Frustrated array of π junctions at offset charge 1/2 on the stacked triangular lattice: moment bootstrap

On the infinite stacked triangular lattice (triangular layers directly above one another), each site has a phase θ and an integer charge n = −i∂/∂θ. A site has 6 in-plane bonds and 2 interlayer bonds. With ν = n − 1/2 and θ_ij = θ_i − θ_j,
H = ½ Σ ν_i² + (1/8) Σ_in-plane cos θ_ij + (1/32) Σ_interlayer cos θ_ij.
Bound the ground-state energy per site, e.

Bounds and proved ranges are rounded outwards (lower ends down, upper ends up). Gaps come from the rounded bounds.

A first lower bound is an uncertainty relation. Let C + iS = −(1/8) Σ_in-plane exp i(θ − θ_j) − (1/32) Σ_interlayer exp i(θ − θ_j) around a site, so that C² + S² ≤ 169/256. For A = ν − i(0.6)S, A†A ≥ 0 reads ν² ≥ 0.6C − 0.36S². A site's energy is at least ½ν² − ½C ≥ 0.18C² − 0.2C − 1521/12800, so e ≥ −0.175. Using instead ν² ≥ 1/4 and C ≤ 13/16 gives −9/32.

Trial states give the upper bounds 0.0632 from a mean-field product with ⟨n⟩ = 0.50 and |⟨exp iθ⟩| = 0.60; 0.0612 from a product of clusters of 3 sites.

The bootstrap works with the moments of a large periodic lattice's ground state, which stays a ground state when averaged over the space group, complex conjugation, the global phase and (θ, ν) → (−θ, −ν). Let 1 be a neighbour of site 0 across an in-plane bond and 2 be a neighbour across an interlayer bond, with a prime for another such neighbour, and average over the choices. Products are Weyl-ordered. Then
e = ½⟨ν²⟩ + (3/8)⟨cos(θ₀ − θ₁)⟩ + (1/32)⟨cos(θ₀ − θ₂)⟩.
Minimizing this under constraints that the ground state obeys gives a lower bound. For any operators O, the matrix ⟨O†O′⟩ is positive (positivity), and ⟨[H, O]⟩ = 0 (stationarity). As no O can lower the energy, the matrix G(O, O′) = ½⟨O†[H, O′] + O′†[H, O]⟩ is positive too (stability). For example,
⟨[H, ν₀ exp i(θ₀ − θ₁)]⟩ = 1/16 + (5/16)⟨cos(θ₁ − θ₁′)⟩ + (1/32)⟨cos(θ₁ − θ₂)⟩ − ⟨ν₀ν₁ cos(θ₀ − θ₁)⟩ + ⟨ν₀² cos(θ₀ − θ₁)⟩ − (1/16)⟨cos(2θ₀ − 2θ₁)⟩ − (5/16)⟨cos(2θ₀ − θ₁ − θ₁′)⟩ − (1/32)⟨cos(2θ₀ − θ₁ − θ₂)⟩ = 0
⟨[H, ν₀ exp i(θ₀ − θ₂)]⟩ = 1/64 + (3/8)⟨cos(θ₁ − θ₂)⟩ + (1/64)⟨cos(θ₂ − θ₂′)⟩ − ⟨ν₀ν₂ cos(θ₀ − θ₂)⟩ + ⟨ν₀² cos(θ₀ − θ₂)⟩ − (1/64)⟨cos(2θ₀ − 2θ₂)⟩ − (3/8)⟨cos(2θ₀ − θ₁ − θ₂)⟩ − (1/64)⟨cos(2θ₀ − θ₂ − θ₂′)⟩ = 0
G(ν, ν) = −(3/8)⟨cos(θ₀ − θ₁)⟩ − (1/32)⟨cos(θ₀ − θ₂)⟩
G(exp(iθ), exp(iθ)) = 1/2
G(ν exp(iθ), ν exp(iθ)) = 1/8 + (3/2)⟨ν²⟩ − (3/8)⟨cos(θ₀ − θ₁)⟩ − (1/32)⟨cos(θ₀ − θ₂)⟩
G(exp(iθ), ν exp(iθ)) = 1/4 + ⟨ν²⟩

The first rung is positivity for the operators 1, ν₀, and ν_j and exp ±iθ_0j for the 8 neighbours j of site 0. Later rungs add stationarity and stability, which grow with the moments in use, and these groups of operators (not counting any that the first rung has):
phases (9 operators): exp iθ within one step
doubles (16 operators): exp 2iθ_ij on bonds at site 0
kicks (50 operators): exp iθ_i times 1, ν_i, ν_j or exp iθ_ij on the same bonds
currents (32 operators): ν_i exp ±iθ_ij there
integers: ⟨O†N(N − 1)O′⟩ is positive for phase factors O, as N = n₀ or n₀ + n_j is a whole number
Each dual certificate is checked in interval arithmetic. Its residual is controlled by a priori bounds from ⟨ν²⟩ ≤ 1.1, which holds because e is at most the energy of n = 0.

Each row keeps the earlier constraints. Where there was a choice, the first column shows the gap that each candidate would leave, and the best was taken. Gaps to 0.0612 are relative to the best trial state's gain over the state n = 0, which is 1/8 − 0.0612 = 0.0638.
gap if added | added | moments | largest matrix | e ≥ | gap | seconds (other candidates excluded)
– | first rung | 20 | 26 | −0.0723 | 209% | 0.02
phases 209%, doubles 205%, kicks 150%, currents 150%, integers 146%, stationarity 209%, stability 209% | integers | 136 | 26 | −0.0319 | 146% | 0.05
phases 146%, doubles 142%, kicks 79%, currents 85%, stationarity 146%, stability 146% | kicks | 162 | 50 | 0.0108 | 79% | 0.1
phases 79%, doubles 79%, currents 73%, stationarity 75%, stability 79% | currents | 167 | 58 | 0.0145 | 73% | 0.1
phases 73%, doubles 73%, stationarity 72%, stability 70% | stability | 380 | 58 | 0.0167 | 70% | 0.8
phases 70%, doubles 69%, stationarity 64% | stationarity | 380 | 58 | 0.0202 | 64% | 0.8
phases 64%, doubles 64% | doubles | 480 | 74 | 0.0204 | 64% | 1
– | phases | 480 | 74 | 0.0204 | 64% | 1
The last rung has 54 stationarity equations. Its gap is 145% without integers, 71% without stability, 71% without currents, 69% without stationarity, 66% without kicks and still 64% without doubles or without phases.

Some optimal moments of the first and last rungs follow. They are uncertified, and quantities at an optimum use their unrounded values. Extremizing a moment on the last rung, with the energy held below the best trial state's, proves a range for it. A dash marks a first-rung moment that isn't in e.
moment | first rung | last rung | proved range
⟨ν²⟩ | 0.08 | 0.27 | 0.25 to 0.38
⟨cos(θ₀ − θ₁)⟩ | −0.27 | −0.27 | −0.30 to −0.14
⟨cos(θ₀ − θ₂)⟩ | −0.38 | −0.41 | −0.54 to 0.48
⟨ν₀ν₁⟩ | – | −0.03 | −0.14 to 0.19
⟨cos(2θ₀ − 2θ₁)⟩ | – | 0.02 | −0.11 to 0.13
At the last optimum, G(exp(iθ), ν exp(iθ))² ≤ G(exp(iθ), exp(iθ)) G(ν exp(iθ), ν exp(iθ)) reads 0.518² ≤ 0.500 × 0.640. In all, 0.0204 ≤ e ≤ 0.0612.

With integers, kicks, currents, stability and stationarity added, at other Josephson couplings:
factor | e ≥ | trial state's e | ⟨ν²⟩
1/4 | 0.1015 | 0.1114 | 0.250 to 0.275
1/2 | 0.076 | 0.097 | 0.250 to 0.305
2 | −0.107 | −0.024 | 0.25 to 0.50
4 | −0.39 | −0.24 | 0.28 to 0.66